Building a superpotential for the field of an exponential charge, one function at a time

In the continuum in three dimensions, H = −½∇² + V(r) in atomic units, with V(r) = −1/r + (1/r + 0.02)e^(−0.04r). Bound the lowest level E with ℓ = 2 and with ℓ = 4 by factorizing H. Errors are relative to the binding energy.

Bounds are rounded outwards (lower ones down, upper ones up). Errors come from the printed numbers, unless stated otherwise.

For ℓ = 2 and any φ(r), let A = d/dr − 3/r + φ. On reduced radial functions H = ½A†A + L, where L = V + ½(φ′ + 6φ/r − φ²), so E ≥ inf L (Barta), as A†A ≥ 0. If the solution of Au = 0 has a finite norm and energy, it gives the upper bound ⟨L⟩. Maximizing inf L is a convex problem. Of 27 candidate terms, each step adds the one that does best and can be rounded and proved in interval arithmetic, with near ties going to the shorter formula. A few of the others, picked by rank, are compared with it, using unrounded and uncertified optima. The tables give each step's bounds, L at a few radii, and the time to round and prove the lower bound. Errors are measured from the middle of the node count's interval.

1. Alone, r/√(2500 + r²) leaves an error of 0.98%. Using r/(2500 + r²) instead would make it 4.4 times as large, and using r e^(−0.02r) instead would make it 4.4 times as large. With φ = 0.11r/√(2500 + r²), L = −1/r + e^(−0.04r)/r + 0.02e^(−0.04r) + 0.385/√(2500 + r²) − 0.00605r²/(2500 + r²) − 0.055r²/(2500 + r²)^(3/2) ≥ −0.01261, tightest at r ≈ 42. Here u = r³ exp(−0.11√(2500 + r²)).
2. Adding r e^(−0.005r) removes 96% of the error. That gain would be 79% as large with r e^(−0.0004r²), under 1% with 1/√r and under 1% with a constant. With φ = 0.05r/√(2500 + r²) + 0.001176r e^(−0.005r), L = −1/r + 0.004116e^(−0.005r) − 0.00000294r e^(−0.005r) − 0.000000691488r²e^(−0.01r) + e^(−0.04r)/r + 0.02e^(−0.04r) + 0.175/√(2500 + r²) − 0.0000588r²e^(−0.005r)/√(2500 + r²) − 0.00125r²/(2500 + r²) − 0.025r²/(2500 + r²)^(3/2) ≥ −0.0124929, tightest at r ≈ 42. Here u = r³ exp(−0.05√(2500 + r²) + 47.04e^(−0.005r) + 0.2352r e^(−0.005r)).
3. Adding r/√(40000 + r²) removes 73% of the error. That gain would be 80% as large with r e^(−0.0004r²), under 1% with 1/√r and under 1% with a constant. With φ = 0.03r/√(2500 + r²) + 0.00197r e^(−0.005r) − 0.06856r/√(40000 + r²), φ′ = 75/(2500 + r²)^(3/2) + 0.00000985(200 − r)e^(−0.005r) − 2742.4/(40000 + r²)^(3/2) and L ≥ −0.0124893, tightest at r ≈ 38 and 74.
4. Adding r/√(100 + r²) removes 87% of the error. That gain would be 99.8% as large with r/(2500 + r²). With φ = 0.033r/√(2500 + r²) + 0.00189r e^(−0.005r) − 0.062844r/√(40000 + r²) − 0.0004138r/√(100 + r²), φ′ = 82.5/(2500 + r²)^(3/2) + 0.00000945(200 − r)e^(−0.005r) − 2513.76/(40000 + r²)^(3/2) − 0.04138/(100 + r²)^(3/2) and L ≥ −0.01248812, tightest at r ≈ 22, 43 and 68.

A validated node count gives −0.0124879451 < E < −0.0124879450.
step | lower | error | upper | error | L(20) | L(31) | L(44) | L(58) | L(80) | time
1 | −0.01261 | 0.98% | −0.012477 | 0.088% | −0.01237 | −0.01253 | −0.01260 | −0.01244 | −0.01186 | 20 ms
2 | −0.0124929 | 0.040% | −0.0124879371 | 0.000064% | −0.0124843 | −0.0124889 | −0.0124926 | −0.0124836 | −0.0124707 | 60 ms
3 | −0.0124893 | 0.011% | u ∉ L² | – | −0.0124768 | −0.0124882 | −0.0124890 | −0.0124882 | −0.0124886 | 80 ms
4 | −0.01248812 | 0.0014% | u ∉ L² | – | −0.01248802 | −0.01248793 | −0.01248812 | −0.01248799 | −0.01248655 | 0.1 s

Refitting without one term multiplies the final unrounded error by 44 (r/√(2500 + r²)), 260 (r e^(−0.005r)), 26 (r/√(40000 + r²)) and 7.7 (r/√(100 + r²)). At step 4 the dual optimum (uncertified), the lowest-energy distribution that these terms can't rule out, puts probabilities 0.133, 0.651 and 0.216 at r ≈ 22.9, 41.9 and 67.0. Its ⟨r⟩ ≈ 44.8 and ⟨V⟩ ≈ −0.0153 compare with the true 44.8 and −0.0153.

For ℓ = 4, L = V + ½(φ′ + 10φ/r − φ²).

1. Alone, r/(10000 + r²) leaves an error of 1.3%. Using r/√(2500 + r²) instead would make it about the same, and using r e^(−0.01r) instead would make it 1.1 times as large. With φ = 19r/(10000 + r²), L = −1/r + e^(−0.04r)/r + 0.02e^(−0.04r) + 104.5/(10000 + r²) − 199.5r²/(10000 + r²)² ≥ −0.0096, tightest at r ≈ 71. Here u = r⁵ (10000 + r²)^(−19/2).
2. Adding 1/r removes 31% of the error. That gain would be 104% as large with r e^(−0.0025r²) (a longer formula, which leaves nearly the same error). With φ = 18.3r/(10000 + r²) + 0.006/r, L = 0.026982/r² − 1/r + e^(−0.04r)/r + 0.02e^(−0.04r) + 100.5402/(10000 + r²) − 185.745r²/(10000 + r²)² ≥ −0.009561, tightest at r ≈ 13 and 64. Here u = r^(4.994) (10000 + r²)^(−9.15).
3. Adding r e^(−0.005r) removes 94% of the error. That gain would be 99% as large with r/√(40000 + r²). With φ = 6.6r/(10000 + r²) + 0.12/r + 0.0011398r e^(−0.005r), L = 0.5328/r² − 1/r + 0.006132124e^(−0.005r) − 0.0000028495r e^(−0.005r) − 0.00000064957202r²e^(−0.01r) + e^(−0.04r)/r + 0.02e^(−0.04r) + 35.508/(10000 + r²) − 0.00752268r²e^(−0.005r)/(10000 + r²) − 28.38r²/(10000 + r²)² ≥ −0.0094806, tightest at r ≈ 45 and 79.

A validated node count gives −0.0094750761 < E < −0.0094750760.
step | lower | error | upper | error | L(30) | L(48) | L(63) | L(80) | L(100) | time
1 | −0.0096 | 1.3% | −0.0094688 | 0.066% | −0.00919 | −0.00939 | −0.00956 | −0.00955 | −0.00921 | 20 ms
2 | −0.009561 | 0.91% | −0.009461 | 0.15% | −0.009423 | −0.009491 | −0.009561 | −0.009460 | −0.009064 | 40 ms
3 | −0.0094806 | 0.058% | −0.009475023 | 0.00056% | −0.0093983 | −0.0094797 | −0.0094766 | −0.0094803 | −0.0094559 | 50 ms

At step 3 the dual optimum (uncertified), the lowest-energy distribution that these terms can't rule out, puts probabilities 0.425 and 0.575 at r ≈ 46.1 and 77.1. Its ⟨r⟩ ≈ 63.9 and ⟨V⟩ ≈ −0.0130 compare with the true 64.0 and −0.0130.

These factorizations alone put the excitation energy between 0.0030073 and 0.0030131.